The fourth electron miniband of a CdTe/CdMgTe superlattice with eight layers in 19.8 nm

At zero in-plane momentum, an electron's envelope u(z) has H = −(d/dz) p (d/dz) + V, with p = (38.1/m) meV nm² for a relative mass m. These model layers repeat without end:

layer | material | d (nm) | V (meV) | m
1 | Cd0.7Mg0.3Te | 2 | 360 | 0.12
2 | CdTe | 4 | 0 | 0.1
3 | Cd0.7Mg0.3Te | 1.5 | 360 | 0.12
4 | CdTe | 4 | 0 | 0.1
5 | Cd0.9Mg0.1Te | 1.5 | 120 | 0.11
6 | Cd0.7Mg0.3Te | 0.8 | 360 | 0.12
7 | CdTe | 5 | 0 | 0.1
8 | Cd0.9Mg0.1Te | 1 | 120 | 0.11

Enclose miniband 4 for all Bloch vectors, in meV.

All bounds are rounded outwards (lower ones down, upper ones up). Widths, gaps and percentages come from the printed bounds.

A free (Neumann) cut lets u jump, so it can only lower the levels. A hard (Dirichlet) one forces u = 0, and can only raise them. Neither leaves any dependence on the Bloch vector. Cutting all eight interfaces leaves boxes with levels V + p(jπ/d)², from j = 0 if free and j = 1 if hard. Here p ≈ 317.50, 381.00, 317.50, 381.00, 346.364, 317.50, 381.00, 346.364 and pπ²/d² ≈ 783.40, 235.02, 1392.7, 235.02, 1519.3, 4896.2, 150.41, 3418.5. Rounded outwards, the free levels start 0, 0, 0, 120, 120 and the hard ones 151, 236, 236, 602, 941.

Cutting through the middles of layers 1, 3 and 6 leaves three wells.

between layers | lowest free levels ≥ | lowest hard levels ≤
1 and 3 | 73.7, 289.6 | 118.6, 475.3
3 and 6 | 61.7, 224.5 | 95.2, 369.6
6 and 1 | 44.5, 191.7, 414.8 | 77.4, 303.3, 655.4

Sorted, these put miniband 4 in [191.7, 303.3] and miniband 5 above 224.5, which doesn't separate them.

Each level is certified by a count. A layer's solution with end values u and w gives ⟨H − E⟩ = a(u² + w²) − 2buw, where q = √(|E − V|/p), a = pq cot qd and b = pq/sin qd (hyperbolic if E < V). Adding these forms gives an exact Schur complement, a cyclic matrix in which neighbouring interfaces couple by −b (the last by +b if u is antiperiodic). So the levels below E number Σ ⌊qd/π⌋, over layers with E > V, plus that matrix's negative pivots (Wittrick–Williams).

By Floquet theory the bottom of miniband 4 is the fourth antiperiodic level. At E = 213.8, with p and q unrounded in the later columns:

layer | E − V | q | qd | a | b
1 | −146.2 | 0.6786 | 1.357 | 246.022 | 118.778
2 | 213.8 | 0.7491 | 2.996 | −1952.035 | 1972.789
3 | −146.2 | 0.6786 | 1.018 | 280.169 | 179.098
4 | 213.8 | 0.7491 | 2.996 | −1952.035 | 1972.789
5 | 93.8 | 0.5204 | 0.781 | 181.986 | 256.140
6 | −146.2 | 0.6786 | 0.543 | 435.117 | 378.032
7 | 213.8 | 0.7491 | 3.746 | 413.690 | −502.590
8 | 93.8 | 0.5204 | 0.520 | 314.518 | 362.505

From the interface before layer 1, the diagonal is 560.540, −1706.013, −1671.866, −1671.866, −1770.049, 617.103, 848.807, 728.208 and the corner entry 362.505. These rounded entries have pivots 561, −1731, 576, −1728, 483, 481, 552, 0.12, of the same signs as the exact ones, so the count is 1 + 2 = 3 and the bottom is above 213.8.

The top of miniband 4 is the fourth periodic level. At E = 222.2:

layer | E − V | q | qd | a | b
1 | −137.8 | 0.6588 | 1.318 | 241.48 | 120.67
2 | 222.2 | 0.7637 | 3.055 | −3340.34 | 3352.99
3 | −137.8 | 0.6588 | 0.988 | 276.46 | 180.77
4 | 222.2 | 0.7637 | 3.055 | −3340.34 | 3352.99
5 | 102.2 | 0.5432 | 0.815 | 177.39 | 258.59
6 | −137.8 | 0.6588 | 0.527 | 432.96 | 379.08
7 | 222.2 | 0.7637 | 3.818 | 362.18 | −464.58
8 | 102.2 | 0.5432 | 0.543 | 311.61 | 364.00

From the interface before layer 1, the diagonal is 553.09, −3098.86, −3063.88, −3063.88, −3162.95, 610.35, 795.14, 673.79 and the corner entry −364.00. These rounded entries have pivots 553, −3125, 534, −3125, 435, 456, 480, −0.27, of the same signs as the exact ones, so the count is 1 + 3 = 4 and the top is below 222.2.

Bisecting on the same count gives the levels for each choice of cut:

cut at | bottom ≥ | top ≤ | excess over the last row's width | time
every interface | 120 | 602 | 5672% | –
every barrier | 191.7 | 303.3 | 1237% | 0.6 s
middle of layer 1 only | 208.9 | 227.2 | 119% | 93 ms on average
middle of layer 2 only | 104 | 281 | 2020% | –
middle of layer 3 only | 211.2 | 224.0 | 53% | –
middle of layer 4 only | 113 | 279 | 1888% | –
middle of layer 5 only | 201.5 | 240.2 | 363% | –
middle of layer 6 only | 202.1 | 273.5 | 755% | –
middle of layer 7 only | 103 | 227 | 1385% | –
middle of layer 8 only | 194.5 | 258.7 | 669% | –
no cut | 213.81 | 222.16 | – | 75 ms

The free cut in layer 6 loses about 12 at the bottom. Adding γu² just after it and subtracting γu² just before it changes nothing in the uncut crystal, but makes the bound 209.47 at γ = 40, 213.81 at γ = 79 and 184.85 at γ = 160 meV nm. These γ are chosen from the uncut crystal's edge state, as about half, once and twice its p(du/dz)/u ≈ 79.3 there.

With no cut, the bottom is also at most 213.82 and the top at least 222.15, so the width lies in [8.33, 8.35]. Miniband 3 ends in [102.21, 102.22], so the gap below lies in [111.59, 111.61]. Miniband 5 starts in [282.79, 282.80], so the gap above lies in [60.63, 60.65].